Critical couplings of the well e^(−r) − e^(−3r/2), from Birman–Schwinger traces

In the continuum in three dimensions, H = −∇² − g v(r) (ħ = 1, mass ½), with v(r) = e^(−r) − e^(−3r/2). Bound states with ℓ = 0 appear at couplings g₁ < g₂ < …. Bound the first two from the sums Tₙ = Σⱼ gⱼ⁻ⁿ, then repeat for v multiplied by e^(−r) and for v multiplied by r.

Bounds are rounded outwards (lower ones down, upper ones up). Percentages come from the printed numbers.

At zero energy the reduced radial function obeys f″ = −g v f. Starting from f(∞) = 1, it is regular when the Jost function D(g) = f(0) vanishes. In f = Σ(−g)ⁿfₙ, with f₀ = 1, each fₙ₊₁ is v fₙ integrated twice from infinity. With D = Σ(−g)ⁿdₙ:

v f₀ = e^(−r) − e^(−3r/2)
f₁ = e^(−r) − 4e^(−3r/2)/9
d₁ = 1 − 4/9 = 5/9 ≈ 0.5555556
v f₁ = e^(−2r) − 13e^(−5r/2)/9 + 4e^(−3r)/9
f₂ = e^(−2r)/4 − 52e^(−5r/2)/225 + 4e^(−3r)/81
d₂ = 1/4 − 52/225 + 4/81 = 553/8100 ≈ 0.06827160
v f₂ = e^(−3r)/4 − 433e^(−7r/2)/900 + 568e^(−4r)/2025 − 4e^(−9r/2)/81
f₃ = e^(−3r)/36 − 433e^(−7r/2)/11025 + 71e^(−4r)/4050 − 16e^(−9r/2)/6561
d₃ = 1/36 − 433/11025 + 71/4050 − 16/6561 = 23119/6429780 ≈ 0.003595613
v f₃ = e^(−4r)/36 − 2957e^(−9r/2)/44100 + 11273e^(−5r)/198450 − 6551e^(−11r/2)/328050 + 16e^(−6r)/6561
f₄ = e^(−4r)/576 − 2957e^(−9r/2)/893025 + 11273e^(−5r)/4961250 − 13102e^(−11r/2)/19847025 + 4e^(−6r)/59049
d₄ = 1/576 − 2957/893025 + 11273/4961250 − 13102/19847025 + 4/59049 ≈ 0.0001046943
d₅ ≈ 1.931477×10⁻⁶

Decimals are shown rounded, and later steps use unrounded values. D is the determinant Π(1 − g/gⱼ) of a positive kernel, so T₁ = d₁, T₂ = d₁T₁ − 2d₂, and so on by Newton's identities:

T₂ = 25/81 − 553/4050 = 697/4050 ≈ 0.1720988
T₃ = 697/7290 − 553/14580 + 23119/2143260 = 73373/1071630 ≈ 0.06846859
T₄ ≈ 0.03803811 − 0.01174946 + 0.00199756 − 0.00041878 ≈ 0.02786743
T₅ ≈ 0.01137774

Positivity means Tₙ^(−1/n) < g₁ < Tₙ₋₁/Tₙ. By Bonferroni's inequalities, the first zero of D cut off at order n is a lower bound for odd n and an upper one for even n. A validated node count gives 2.4479235 < g₁ < 2.4479236, and brackets give each printed bound's relative error, from the middle of that interval.

n | Tₙ^(−1/n) | Tₙ₋₁/Tₙ | zero at order n
1 | 1.80 (26%) | none | 1.80 (26%)
2 | 2.410 (1.5%) | 3.23 (32%) | 2.69 (9.9%)
3 | 2.4443 (0.15%) | 2.514 (2.7%) | 2.435 (0.53%)
4 | 2.44751 (0.017%) | 2.4570 (0.37%) | 2.44852 (0.024%)
5 | 2.447872 (0.0021%) | 2.4493 (0.056%) | 2.447905 (0.00076%)

Four traces also define a 2×2 Ritz problem, (T₁ − gT₂)(T₃ − gT₄) = (T₂ − gT₃)², or g² − 34.24496g + 77.96217 = 0. Its roots G₁ ≈ 2.4522 and G₂ ≈ 31.793 give g₁ ≤ 2.4522, 2.1 times closer than T₃/T₄, and g₂ ≤ 31.8. Taking G₂⁻⁴ ≈ 9.79×10⁻⁷ out of T₄ raises that trace's bound from 2.447517 to g₁ ≥ 2.447538, which removes 5.2% of its error. Taking G₁⁻² ≈ 0.16630 out of T₂ gives g₂ ≥ 13.1, which is 15% below the node count's g₂ ≈ 15.343.

For v multiplied by e^(−r):
v f₀ = e^(−2r) − e^(−5r/2)
f₁ = e^(−2r)/4 − 4e^(−5r/2)/25
d₁ = 1/4 − 4/25 = 9/100 = 0.09
v f₁ = e^(−4r)/4 − 41e^(−9r/2)/100 + 4e^(−5r)/25
f₂ = e^(−4r)/64 − 41e^(−9r/2)/2025 + 4e^(−5r)/625
d₂ = 1/64 − 41/2025 + 4/625 = 5761/3240000 ≈ 0.001778086
v f₂ = e^(−6r)/64 − 4649e^(−13r/2)/129600 + 1349e^(−7r)/50625 − 4e^(−15r/2)/625
f₃ = e^(−6r)/2304 − 4649e^(−13r/2)/5475600 + 1349e^(−7r)/2480625 − 16e^(−15r/2)/140625
d₃ = 1/2304 − 4649/5475600 + 1349/2480625 − 16/140625 ≈ 0.00001502519
d₄ ≈ 7.013279×10⁻⁸
T₂ = 81/10000 − 5761/1620000 = 7361/1620000 ≈ 0.004543827
T₃ = 7361/18000000 − 5761/36000000 + 1493083/33124000000 ≈ 0.0002939922
T₄ ≈ 0.00002645930 − 8.079317×10⁻⁶ + 1.352267×10⁻⁶ − 2.805312×10⁻⁷ ≈ 0.00001945172
Then g² − 212.3047g + 2975.167 = 0, so 15.0578 ≤ g₁ ≤ 15.086 and, from T₂, 81.7 ≤ g₂ ≤ 198.

For v multiplied by r:
v f₀ = r e^(−r) − r e^(−3r/2)
f₁ = (2 + r)e^(−r) − (16/27 + 4r/9)e^(−3r/2)
d₁ = 2 − 16/27 = 38/27 ≈ 1.407407
v f₁ = (2r + r²)e^(−2r) − (70r/27 + 13r²/9)e^(−5r/2) + (16r/27 + 4r²/9)e^(−3r)
f₂ = (7/8 + r + r²/4)e^(−2r) − (9344/16875 + 2648r/3375 + 52r²/225)e^(−5r/2) + (56/729 + 32r/243 + 4r²/81)e^(−3r)
d₂ = 7/8 − 9344/16875 + 56/729 = 1451071/3645000 ≈ 0.3980990
d₃ ≈ 0.04709456, d₄ ≈ 0.003046399
T₂ = 1444/729 − 1451071/1822500 = 239881/202500 ≈ 1.184598
T₃ = 4557739/2733750 − 27570349/49207500 + 788709849827/5582455554375 ≈ 1.248207
T₄ ≈ 1.756736 − 0.4715871 + 0.06628123 − 0.01218560 ≈ 1.339245
Then g² − 14.28192g + 12.42655 = 0, so 0.929581 ≤ g₁ ≤ 0.9308 and, from T₂, 5.74 ≤ g₂ ≤ 13.36.

In these two cases node counts give g₁ ≈ 15.0602 and 0.929668, and g₂ ≈ 95.412 and 6.6355, so g₂/g₁ goes from 6.27 to 6.34 and 7.14. Bargmann's 1/T₁ now falls short of g₁ by 26% and 24%, and T₂^(−1/2) by 1.5% and 1.2%.